Stability against breakup of charges (−2, −1, +2, +1) of masses (10, 3, 1.5, 1)

Four point charges move in continuous three-dimensional space, with H = Σ pᵢ²/2mᵢ + Σᵢ<ⱼ qᵢqⱼ/rᵢⱼ and ħ = 1. Particles 1 to 4 have charges −2, −1, +2, +1 and masses 10, 3, 1.5, 1. E is the bottom of the spectrum, at zero total momentum. Labels such as 13 name groups of particles. Is there a bound state, and by how much?

All bounds are rounded outwards (lower ones down, upper ones up). Percentages come from the printed numbers and, except the first trial function's, are rounded down.

By the HVZ theorem the continuum starts at the lowest breakup into two fragments. A trial energy proves binding only against lower bounds on those. A fragment with no attraction counts as 0, and a pair with attraction −g/r and ν = 1/mᵢ + 1/mⱼ has −g²/(2ν). Triples are bounded below by a verified local energy (Barta) or by their pairs. Upper bounds come from Gaussians or from their own breakups. Rounded outwards:
13: g = 4, ν = 23/30, energy [−10.434783, −10.434782]
14: g = 2, ν = 1.1, energy [−1.818182, −1.818181]
23: g = 2, ν = 1, energy −2
24: g = 1, ν = 4/3, energy −0.375
123: [−10.448160, −10.434782], not shown to be below its pair 13
124: [−1.821220, −1.818181], not shown to be below its pair 14
134: [−10.451840, −10.434782], not shown to be below its pair 13
234: [−2.002560, −2.000000], not shown to be below its pair 23

The breakups are:
fragments | their charges | energy
13 + 24 | 0, 0 | [−10.809783, −10.809782]
134 + 2 | +1, −1 | [−10.451840, −10.434782]
123 + 4 | −1, +1 | [−10.448160, −10.434782]
14 + 23 | −1, +1 | [−3.818182, −3.818181]
234 + 1 | +2, −2 | [−2.002560, −2.000000]
124 + 3 | −2, +2 | [−1.821220, −1.818181]
12 + 34 | −3, +3 | 0
The lowest is 13 + 24.

A first trial function is exp(−Σ aᵢⱼrᵢⱼ²), with a₁₃ = 7.7, a₁₄ = 0.0063, a₂₃ = 0.0076, a₂₄ = 0.16 and the rest zero. Its kinetic energy is (3/2)Σaν ≈ (3/2)(7.7 × 23/30 + 0.0063 × 1.1 + 0.0076 × 1 + 0.16 × 4/3) ≈ 9.20. Each ⟨1/r⟩ is √(8/(πΩ)), where Ω is the pair's resistance in a network of conductances aᵢⱼ: Ω₁₂ = 73.24, Ω₁₃ = 0.1298, Ω₁₄ = 73.81, Ω₂₃ = 73.22, Ω₂₄ = 6.118, Ω₃₄ = 73.80. The potential energy is 2 × 0.1865 − 4 × 4.429 − 2 × 0.1857 − 2 × 0.1865 − 0.6452 + 2 × 0.1858 ≈ −18.36. The total, about −9.16, is 15% short of −10.809783.

Sums of such Gaussians, with every aᵢⱼ locally optimized as a random search adds terms, under a growing cap on their widths, give in ball arithmetic the upper bounds U. Margins are relative, and rounded down.
Gaussians | U | margin below −10.809783 | seconds
1 | −9.1742 | −15.2% | 0.08
3 | −10.6890 | −1.12% | 0.3
8 | −10.7918 | −0.167% | 0.8
20 | −10.808907 | −0.00811% | 1.5
60 | −10.809530 | −0.00235% | 3.3
200 | −10.809739 | −4.08×10⁻⁴% | 11

The best U stays 4.3×10⁻⁵ above the fragments' upper bound, with ⟨r₃₄⟩ = 96 in the last trial state. So no binding is found, though these bounds don't exclude it. A separate splitting of H into triples gives E ≥ −10.884, so the binding energy is at most 0.0743.